Certified correlations of the spin-(½, 2) Heisenberg bond-alternating chain

Each cell n ∈ ℤ has spins aₙ and bₙ of lengths ½ and 2 (ħ = 1), and

H = Σₙ [aₙ·bₙ + 0.25 bₙ·aₙ₊₁].

Bound the mean of O = bₙ·aₙ₊₁, averaged over n, in every ground state, and then other correlations.

Bounds, including those on probabilities, are rounded outwards (lower ones down, upper ones up). Widths and probabilities come from the printed bounds.

The spectrum of O runs from −1.5 to 1. A matrix-product state of bond dimension χ = 16 has energy at most U = −1.671989 per cell. A ground state of H is a trial state for H + tΣₙO, so if that operator's energy is at least L(t), then t⟨O⟩ ≥ L(t) − U.

For t = 0.25, that operator is the sum of the translates of

K = a₂·b₂ + 0.5 b₁·a₂.

For total spin 7/2, with b₁ + a₂ of length 3/2 or 5/2, the matrix is [[−27/20, 6/5], [6/5, 3/5]]. The lowest sectors of K begin at −(3 + √57)/8 ≈ −1.319 for total spin 3/2, −(3 + √97)/8 ≈ −1.606 for 5/2 and −(3 + 3√17)/8 ≈ −1.9212 for 7/2. So ⟨O⟩ ≥ (−1.922 + 1.671989)/0.25 ≥ −1.001.

For t = −0.25, take

K = a₂·b₂.

The cluster also holds b₁, which this operator leaves free but the sectors count. For total spin ½, with b₁ + a₂ of length 3/2 or 5/2, the matrix is [[9/10, √6/5], [√6/5, −7/5]]. The lowest sectors of K begin at −1.5 for total spin ½, −1.5 for 3/2, −1.5 for 5/2 and −1.5 for 7/2. So ⟨O⟩ ≤ (−1.5 + 1.671989)/(−0.25) ≤ −0.687.

Averaged over translations, any state's density matrix on the consecutive sites b₁, a₂, b₂, a₃, b₃, a₄, b₄ (written b₁…b₄) has equal marginals on its first and last five spins. Minimizing the energy over all such matrices, at round values of t picked with hindsight from the optimization below, gives:

t | L(t) | ⟨O⟩
−0.02 | −1.65578 | ≤ −0.810
−0.01 | −1.66385 | ≤ −0.813
−0.005 | −1.66792 | ≤ −0.813
0.005 | −1.67614 | ≥ −0.831
0.01 | −1.68028 | ≥ −0.830
0.02 | −1.68863 | ≥ −0.833

With t optimized for each side (in places only coarsely), and shown rounded, the interval closes as follows. Each row rests on separate certificates, which are not printed. Widths are fractions of the operator's spectral range.

best cluster tried of each length, by L(0) | L(0) | best t found (lower, upper) | ⟨O⟩ | width | time
b₁a₂b₂ | −1.684 | 0.226, −0.157 | −0.994 to −0.709 | 11% | 0.3 s
a₁…b₂ | −1.6775 | 0.113, −0.098 | −0.957 to −0.748 | 8.4% | 0.1 s
b₁…b₃ | −1.67264 | 0.036, −0.035 | −0.864 to −0.791 | 2.9% | 0.3 s
a₁…b₃ | −1.67231 | 0.026, −0.025 | −0.849 to −0.799 | 2.0% | 0.4 s
b₁…b₄ | −1.672014 | 0.0071, −0.0071 | −0.829 to −0.814 | 0.60% | 9 s

Without any U, b₁…b₄ allows −1.5 to 1; with U = −1.24999 (χ = 1), −1.448 to 0.870; with U = −1.67146 (χ = 2), −0.855 to −0.788 (valid, but not optimal).

The same method bounds other means. The last two columns, from the density matrix that gives L(0) and from the trial state, are uncertified.

operator | spectral range | proved on b₁…b₄ | width | at L(0) | trial state
aₙ·bₙ | 2.5 | −1.4684 to −1.4649 | 0.14% | −1.4667 | −1.4667
bₙ·aₙ₊₁ | 2.5 | −0.829 to −0.814 | 0.60% | −0.821 | −0.821
aₙ·aₙ₊₁ | 1 | 0.1523 to 0.1560 | 0.37% | 0.1541 | 0.1539
bₙ·bₙ₊₁ | 10 | 3.568 to 3.585 | 0.17% | 3.576 | 3.575
aₙ·bₙ₊₁ | 2.5 | −0.701 to −0.686 | 0.60% | −0.694 | −0.693
bₙ·aₙ₊₂ | 2.5 | −0.673 to −0.655 | 0.72% | −0.665 | −0.662
aₙ·aₙ₊₂ | 1 | 0.1231 to 0.1311 | 0.80% | 0.1286 | 0.1261
bₙ·bₙ₊₂ | 10 | 3.432 to 3.466 | 0.34% | 3.454 | 3.441
aₙ·bₙ₊₂ | 2.5 | −0.673 to −0.643 | 1.2% | −0.665 | −0.654

These averages over n have consequences. The spins aₙ and bₙ are entangled for at least some n, as −1.4649 < −1, the limit for separable states. The spins bₙ and aₙ₊₁ add up to 3/2 with mean probability 72.5 to 73.2%.